A correlation in the Ising ferromagnet on a two-dimensional net with coordination 3

The infinite net has sites A and B in each cell (x,y). The bonds are A–A(0,1), A–B, B–B(1,0) and their translates, where a bare letter means cell 0. Each site has a spin + or −, and δᵢⱼ is 1 for equal spins and 0 otherwise. The Boltzmann weight has a factor (3/2)^δᵢⱼ for each bond. Up to a shift of the energy's zero, that is H = −ΣJσᵢσⱼ with βJ = 0.203. Bound ⟨δᵢⱼ⟩ on sites A and A(0,1), averaged over the lattice's symmetries, in any periodic Gibbs state.

Bounds are rounded outwards (lower ones down, upper ones up), and the gaps between them come from the printed numbers.

Averaging over lattice symmetries and reversing all spins keeps a state Gibbs. In a Gibbs state any finite set of free sites has Boltzmann probabilities given its boundary (the Dobrushin–Lanford–Ruelle equations), but the boundary's distribution is unknown. So any quantity's average lies between its least and greatest conditional mean, and terms that average to zero by symmetry may be added to it first. The tables give these conditional means, with one boundary state for each distinct row of means, and in each ⟨X⟩ is the wanted average.

Let site 0 = A be free, with the boundary 1 = A(0,1), 2 = A(0,−1), 3 = B. Take X = (δ₀₁ + δ₀₂)/2.
boundary | odds +:− | X
+++ | 27:8 | 27/35
++− | 3:2 | 3/5
+−+ | 3:2 | 1/2
X is least at +−+, so ⟨X⟩ ≥ 1/2. X is greatest at +++, so ⟨X⟩ ≤ 27/35.

Let sites 0 = A and 1 = A(0,1) be free, with the boundary 2 = A(0,−1), 3 = B, 4 = A(0,2), 5 = B(0,1). Take X = δ₀₁ and Y = (δ₀₂ + δ₁₄)/2. By symmetry ⟨X⟩ = ⟨Y⟩.
boundary | odds ++:+−:−+:−− | X | Y | X − (5/16)(X − Y) | X + (4/9)(X − Y)
++++ | 81:24:24:16 | 97/145 | 21/29 | 0.686 | 29/45
+++− | 27:18:8:12 | 3/5 | 8/13 | 0.605 | 0.593
++−+ | 27:18:8:12 | 3/5 | 15/26 | 0.593 | 0.610
++−− | 54:81:16:54 | 108/205 | 27/41 | 1863/3280 | 0.468
+−+− | 3:2:2:3 | 3/5 | 1/2 | 0.569 | 29/45
X − (5/16)(X − Y) is least at ++−−, so ⟨X⟩ ≥ 1863/3280. X + (4/9)(X − Y) is greatest at ++++ and +−+−, so ⟨X⟩ ≤ 29/45.

Let sites 0 = A, 1 = A(0,1) and 2 = A(0,2) be free, with the boundary 3 = A(0,−1), 4 = B, 5 = B(0,1), 6 = A(0,3), 7 = B(0,2). Take X = (δ₀₁ + δ₁₂)/2, Y = (δ₀₅ + δ₂₅)/2 and V = (δ₃₄ + δ₆₇)/2. By symmetry ⟨Y⟩ = ⟨V⟩.
boundary | X | Y | V | X − (1/32)(Y − V) | X + (3/49)(Y − V)
+++++ | 237/365 | 261/365 | 1 | 0.658 | 0.6319
++++− | 34/55 | 34/55 | 1/2 | 0.614 | 0.625
+++−− | 41/70 | 181/350 | 1 | 0.601 | 0.556
++−++ | 297/515 | 164/515 | 1 | 0.598 | 0.535
++−+− | 93/160 | 67/160 | 1/2 | 0.584 | 0.576
+−++− | 3/5 | 13/25 | 0 | 467/800 | 0.6318
X − (1/32)(Y − V) is least at +−++−, so ⟨X⟩ ≥ 467/800. X + (3/49)(Y − V) is greatest at +++++, so ⟨X⟩ ≤ 0.6319.

Let sites 0 = A, 1 = B and 2 = A(0,1) be free, with the boundary 3 = A(0,−1), 4 = B(1,0), 5 = B(−1,0), 6 = A(0,2), 7 = B(0,1). Take X = δ₀₂, Y = δ₁₂, V = δ₆₇ and W = (δ₀₄ + δ₀₅)/2. By symmetry ⟨Y⟩ = ⟨V⟩ and ⟨W⟩ = ⟨Y⟩.
boundary | X | Y | V | W | X − (1/30)(Y − V) + (3/43)(W − Y) | X + (1/34)(Y − V) − (8/49)(W − Y)
+++++ | 237/365 | 221/365 | 1 | 49/73 | 0.667 | 0.627
++++− | 3/5 | 29/55 | 0 | 7/11 | 0.590 | 0.598
+++−− | 96/175 | 78/175 | 1 | 3/5 | 0.578 | 0.507
++−++ | 7/11 | 29/55 | 1 | 1/2 | 0.650 | 0.627
++−+− | 3/5 | 13/25 | 0 | 1/2 | 0.581 | 0.619
++−−− | 9/16 | 41/80 | 1 | 1/2 | 0.578 | 0.550
+−−++ | 109/175 | 78/175 | 1 | 2/5 | 0.638 | 0.614
+−−+− | 3/5 | 41/80 | 0 | 7/16 | 0.57768 | 0.62732
+−−−− | 297/515 | 299/515 | 1 | 49/103 | 0.583 | 0.581
X − (1/30)(Y − V) + (3/43)(W − Y) is least at +−−+−, so ⟨X⟩ ≥ 0.5776. X + (1/34)(Y − V) − (8/49)(W − Y) is greatest at +−−+−, so ⟨X⟩ ≤ 0.6274.

Using every such identity gives a linear program for the boundary states' probabilities. Each row below adds one set of free sites, which replaces any that it contains. Gaps are relative to |⟨δᵢⱼ⟩ − 1/2|, the distance from random states, which is 0.102 at the last row's midpoint.
region added | unknowns | ⟨δᵢⱼ⟩ ≥ | ⟨δᵢⱼ⟩ ≤ | gap | time
each single site | 3 | 0.500 | 0.772 | 267% | <0.01 s
A, A(0,1) | 6 | 0.568 | 0.645 | 75% | <0.01 s
A, B | 10 | 0.568 | 0.645 | 75% | 0.01 s
A, A(0,1), A(0,2) | 14 | 0.583 | 0.629 | 45% | 0.01 s
A, B, A(0,1) | 22 | 0.589 | 0.616 | 26% | 0.03 s
A, A(0,1), A(0,2), A(0,3) | 32 | 0.591 | 0.613 | 22% | 0.03 s
A, A(0,1), A(0,2), A(0,3), A(0,4) | 48 | 0.591 | 0.612 | 21% | 0.05 s
A, A(0,1), A(0,2), A(0,3), A(0,4), A(0,5) | 84 | 0.591 | 0.612 | 21% | 0.09 s
A, A(0,1), A(0,2), A(0,3), A(0,4), A(0,5), A(0,6) | 148 | 0.591 | 0.612 | 21% | 0.3 s
A, A(0,1), A(0,2), A(0,3), A(0,4), A(0,5), A(0,6), A(0,7) | 284 | 0.591 | 0.612 | 21% | 2 s

In row 8, the range is [0.569, 0.633] from one region and its own symmetries alone, the same with identities between single sites and [0.591, 0.612] with those between pairs. The largest shifts, in total variation, that each neighbour alone can cause in a site's distribution sum to as much as 3×1/5 = 0.600, so Dobrushin's criterion proves the Gibbs state unique. With the weight (3/2)^(δᵢⱼ) changed to w^(δᵢⱼ), row 8 gives [0.532, 0.534] at w = 8/7, [0.553, 0.558] at w = 5/4, [0.639, 0.718] at w = 2 and [0.682, 0.878] at w = 3.